Is there a complete gap above band 1 of an oblique lattice with plane group p1?

An atom in the infinite continuum has H = −∇² + V with

V = 2 cos x + sin y + 2 cos(x − y).

The coordinates are the phases bᵢ·r of the cell's reciprocal basis, so ∇² = ∂x² + 0.5∂x∂y + 2∂y², with energies in units of ħ²b₁²/2m. Reciprocal vectors G = (h, j) have integer entries, and |G|² = h² + 0.5hj + 2j². Bound Δ = min E₂(k) − max E₁(k), over the whole Brillouin zone of the primitive cell. Γ is the point k = 0.

Bounds are rounded outwards (lower ones down, upper ones up), and squared distances are rounded up. Percentages and bounds on Δ come from the printed numbers, unless marked “before rounding” or “by slope”.

Term by term V ≥ −(2×1 + 1×1 + 2×1) = −5, and subdividing the cell proves V ≥ v = −4.41. Treated as separate oscillators (uncertified), the wells give Δ ≈ 2.0.

well at (in units of π) | per primitive cell | V | curvatures κ | quanta √(2κ) | lowest level
(0.88, 1.76) | 1 | −4.40 | 1.97, 5.91 | 1.98, 3.44 | −1.69

Symmetry and time reversal leave 1/2 of the zone, a polygon with corners (4/31, −16/31), (−4/31, 16/31), (19/31, −14/31), (12/31, 14/31) and (12/31, −17/31), where |k|² ≤ 20/31. Plane waves up to a cutoff give upper bounds. On the rest H(k) ≥ d(G) = (|G| − |k|max)² − 4.41. If every d exceeds −0.2, subtracting Σ V|G⟩⟨G|V/(d + 0.2) over them (Schur) gives a lower matrix, whose levels below −0.2 are lower bounds at every k. Where a coarse search puts the edges, the two matrices give:

G² up to | waves | least d | E₁ at (1/2, −1/2) | E₂ at (0, 1/2)
5 | 13 | (√7 − 0.803)² − 4.41 ≈ −1.0 | ≤ −1.78, no lower bound | ≤ −0.20, no lower bound
10 | 27 | (√12.5 − 0.803)² − 4.41 ≈ 3.1 | [−1.938, −1.909] | [−0.406, −0.387]
20.5 | 51 | (√22.5 − 0.803)² − 4.41 ≈ 11.1 | [−1.9221, −1.9209] | [−0.39557, −0.39549]
41 | 97 | (√45 − 0.803)² − 4.41 ≈ 30.5 | [−1.92170, −1.92169] | [−0.39555, −0.39554]

With 97 waves, the symmetry points and corners show that Δ ≤ −0.39 + 1.93 = 1.54:

k | levels for V = 0 | E₁ | E₂
Γ | 0, 1 (×2) | [−1.98, −1.97] | [−0.29, −0.28]
(1/2, 0) | 1/4 (×2) | [−1.98, −1.97] | [−0.34, −0.33]
(0, 1/2) | 1/2 (×2) | [−1.93, −1.92] | [−0.40, −0.39]
(1/2, −1/2) | 5/8 (×2) | [−1.93, −1.92] | [−0.37, −0.36]
(4/31, −16/31) | 16/31 (×2) | [−1.93, −1.92] | [−0.40, −0.39]
(19/31, −14/31) | 20/31 (×3) | [−1.93, −1.92] | [−0.38, −0.37]

In between, use that H(k) − |k|² is affine in k. Cut the domain into six cells and freeze the lowest state of each centre. Its energy is at least E₁ and convex in k, so the corners prove E₁ ≤ −1.55:

corners | top Ritz value there
(0, 0), (−4/31, 16/31), (12/31, 14/31) | −1.75, −1.80, −1.77
(4/31, −16/31), (0, 0), (8/31, −1/31) | −1.68, −1.91, −1.90
(4/31, −16/31), (19/31, −14/31), (8/31, −1/31) | −1.78, −1.82, −1.80
(4/31, −16/31), (19/31, −14/31), (12/31, −17/31) | −1.85, −1.85, −1.91
(8/31, −1/31), (0, 0), (12/31, 14/31) | −1.92, −1.88, −1.67
(8/31, −1/31), (19/31, −14/31), (12/31, 14/31) | −1.94, −1.58, −1.55

For E₂, cut the domain afresh, and in each cell add to the lower matrix a large multiple of the projector on the centre's lowest state. That has rank one, so the least eigenvalue μ is still at most E₂. For any point c, μ − |k − c|² is concave in k, so its least value at the corners bounds the whole cell. With rounded entries this gives E₂ ≥ −0.95:

corners | μ there | c | squared distance to c | least difference
(0, 0), (−4/31, 16/31), (12/31, 14/31) | −0.40, −0.41, −0.51 | (0.23, 0.26) | 0.22, 0.22, 0.12 | −0.63
(4/31, −16/31), (0, 0), (8/31, −1/31) | −0.55, −0.29, −0.36 | (0.17, −0.36) | 0.06, 0.26, 0.24 | −0.61
(4/31, −16/31), (19/31, −14/31), (8/31, −1/31) | −0.52, −0.38, −0.35 | (0.17, −0.35) | 0.07, 0.20, 0.23 | −0.59
(4/31, −16/31), (19/31, −14/31), (12/31, −17/31) | −0.43, −0.43, −0.38 | (0.37, −0.48) | 0.07, 0.07, 0.01 | −0.50
(8/31, −1/31), (0, 0), (12/31, 14/31) | −0.32, −0.37, −0.58 | (0.26, 0.3) | 0.23, 0.29, 0.08 | −0.66
(8/31, −1/31), (19/31, −14/31), (12/31, 14/31) | −0.34, −0.50, −0.59 | (0.49, 0.03) | 0.07, 0.45, 0.35 | −0.95

Conversely, E₁ ≥ −1.921693 at (1/2, −1/2) and E₂ ≤ −0.395545 at (0, 1/2), so Δ ≤ 1.526148. The slack is the distance to that, as a share of its size. Now bisect the worst cell repeatedly, each half keeping its parent's bound if that is better. Here the corner values and distances aren't rounded. For comparison, the last column uses only that √(E + 4.41) has slope at most 1 in k, with at least as many cells.

cells | max E₁ ≤ | min E₂ ≥ | Δ ≥ | slack | time | Δ ≥, by slope
3 + 3 | −1.15 | −1.23 | −0.08 | 105% | 57 ms | −5.13
6 + 6 | −1.55 | −0.94 | 0.61 | 60% | 0.1 s | −3.02
24 + 24 | −1.85 | −0.44 | 1.41 | 7.6% | 0.5 s | −0.23
100 + 100 | −1.9158 | −0.3957 | 1.5201 | 0.40% | 2.2 s | 0.71
400 + 100 | −1.92131 | −0.39564 | 1.52567 | 0.031% | 3.7 s | 1.16
1600 + 100 | −1.921691 | −0.395637 | 1.526054 | 0.0062% | 10 s | 1.37

So 1.526054 ≤ Δ ≤ 1.526148, and the gap is complete. Before rounding, the cutoff's uncertainty in the two levels behind the upper bound makes up under 1% of this interval. Discarding the cells whose bounds rule them out puts the minimum within 0.13 of (0, 1/2), up to symmetry. The oscillator estimate is about 1.3 times the gap.

The same proof at other depths gives:

V scaled by | max E₁ | min E₂ | Δ
0.25 | [0.16, 0.18] | [0.39, 0.40] | [0.21, 0.24]
0.5 | [−0.47, −0.46] | [0.31, 0.32] | [0.77, 0.79]
0.75 | [−1.17, −1.16] | [0.01, 0.02] | [1.17, 1.19]
1 | [−1.921693, −1.921691] | [−0.395637, −0.395545] | [1.526054, 1.526148]